Two electrons in a triple well, in one dimension

Two electrons (ħ = m = 1) move in the continuum on the whole line, in the potential v(x) = −3 exp(−(x + 2)²/0.5625) − 2.5 exp(−x²/0.5625) − 2 exp(−(x − 2)²/0.5625). They have the softened Coulomb repulsion w(r) = 1/√(r² + 0.0625). E is the lowest singlet, and E′ the lowest triplet.

Bounds, including those on v and orbital energies, are rounded outwards (lower ones down, upper ones up). Gaps come from the printed numbers.

Cutting the line at ±7 with Neumann conditions can only lower E, and v ≥ −0.001 outside. With one or two electrons out there, their repulsion dropped and the rest bounded as below, the energy is at least −1.818 − 0.001 = −1.819 or −2 × 0.001 = −0.002. So a lower bound for |x| < 7 holds on the whole line, up to −1.819.

Inside the cuts, orbitals 1 to 6 have energies of at least −1.818, −1.390, −0.911, −0.027, 0.051, 0.146. Dropping w gives E ≥ −2 × 1.818 = −3.636.

A preliminary trial state gives E ≤ −2.78. Bazley's inequality w ≥ P[P(w + c)⁻¹P]⁻¹P − c holds for any projection P and shift c > 0. If P keeps the orbital products with energy under the cutoff −2.78 + c, all others stay at or above −2.78, and a finite matrix gives the bound. For the orbitals (1,1) alone, ⟨w⟩ ≈ 1.620 would become 1/0.7220 − 0.3 ≈ 1.085 at c = 0.3. The cutoff −2.48 keeps (1,1), (1,2), (1,3) and (2,2), where 1/(w + 0.3) ≈ [[0.722, −0.233, 0.018, −0.203], [−0.233, 0.941, −0.350, 0.223], [0.018, −0.350, 1.471, −0.077], [−0.203, 0.223, −0.077, 0.953]]. From unrounded entries and orbital energies, H becomes [[−2.3637, 0.3573, 0.0790, 0.2565], [0.3573, −2.1961, 0.2963, −0.2067], [0.0790, 0.2963, −2.2773, 0.0080], [0.2565, −0.2067, 0.0080, −1.9260]], which gives −2.806. The best trial state's main configurations in the first eight orbitals have these uncertified weights.
orbitals | energy | in that matrix's lowest state | in the best trial state (hard-wall orbitals)
(1,2) | −1.818 − 1.390 = −3.208 | 0.3892 | 0.4081
(1,1) | −2 × 1.818 = −3.636 | 0.4293 | 0.3710
(2,2) | −2 × 1.390 = −2.780 | 0.1155 | 0.1195
(1,3) | −1.818 − 0.911 = −2.729 | 0.0660 | 0.0918
(1,4) | −1.818 − 0.027 = −1.845 | left out | 0.0048
(2,3) | −1.390 − 0.911 = −2.301 | left out | 0.0023
(1,6) | −1.818 + 0.146 = −1.672 | left out | 0.0008
all others | – | under 0.0005 | 0.0017

Rayleigh–Ritz with walls at ±7 gives upper bounds, and gaps are relative to w's effect, 0.846.
c | cutoff | Neumann states | lower | upper | gap | time
0.3 | −2.48 | 4 | −2.806 | −2.770 | 4.3% | 80 ms
1.5 | −1.28 | 12 | −2.7932 | −2.7853 | 0.93% | 90 ms
3 | 0.22 | 32 | −2.7911 | −2.7878 | 0.39% | 60 ms
10 | 7.22 | 150 | −2.78990 | −2.78951 | 0.046% | 0.10 s
30 | 27.22 | 477 | −2.789747 | −2.789708 | 0.0046% | 0.59 s
So −2.789747 ≤ E ≤ −2.789708. Removing one electron leaves one electron in [−1.81701, −1.81700], costing 0.972698 to 0.972747.

The same method encloses the other state.
state | bound without w (inside the cuts) | main orbitals and weight | lower | upper | minus E
lowest triplet | −3.208 | (1,2), 92% | −2.758819 | −2.758807 | [0.030889, 0.030940]

Other repulsions give:
w | E | E′ − E
0.1/√(r² + 0.0625) | [−3.48204, −3.48201] | [0.32518, 0.32522]
0.25/√(r² + 0.0625) | [−3.29441, −3.29435] | [0.20989, 0.20996]
0.5/√(r² + 0.0625) | [−3.07301, −3.07294] | [0.10357, 0.10366]
1.5/√(r² + 0.0625) | [−2.58188, −2.58185] | [0.01066, 0.01071]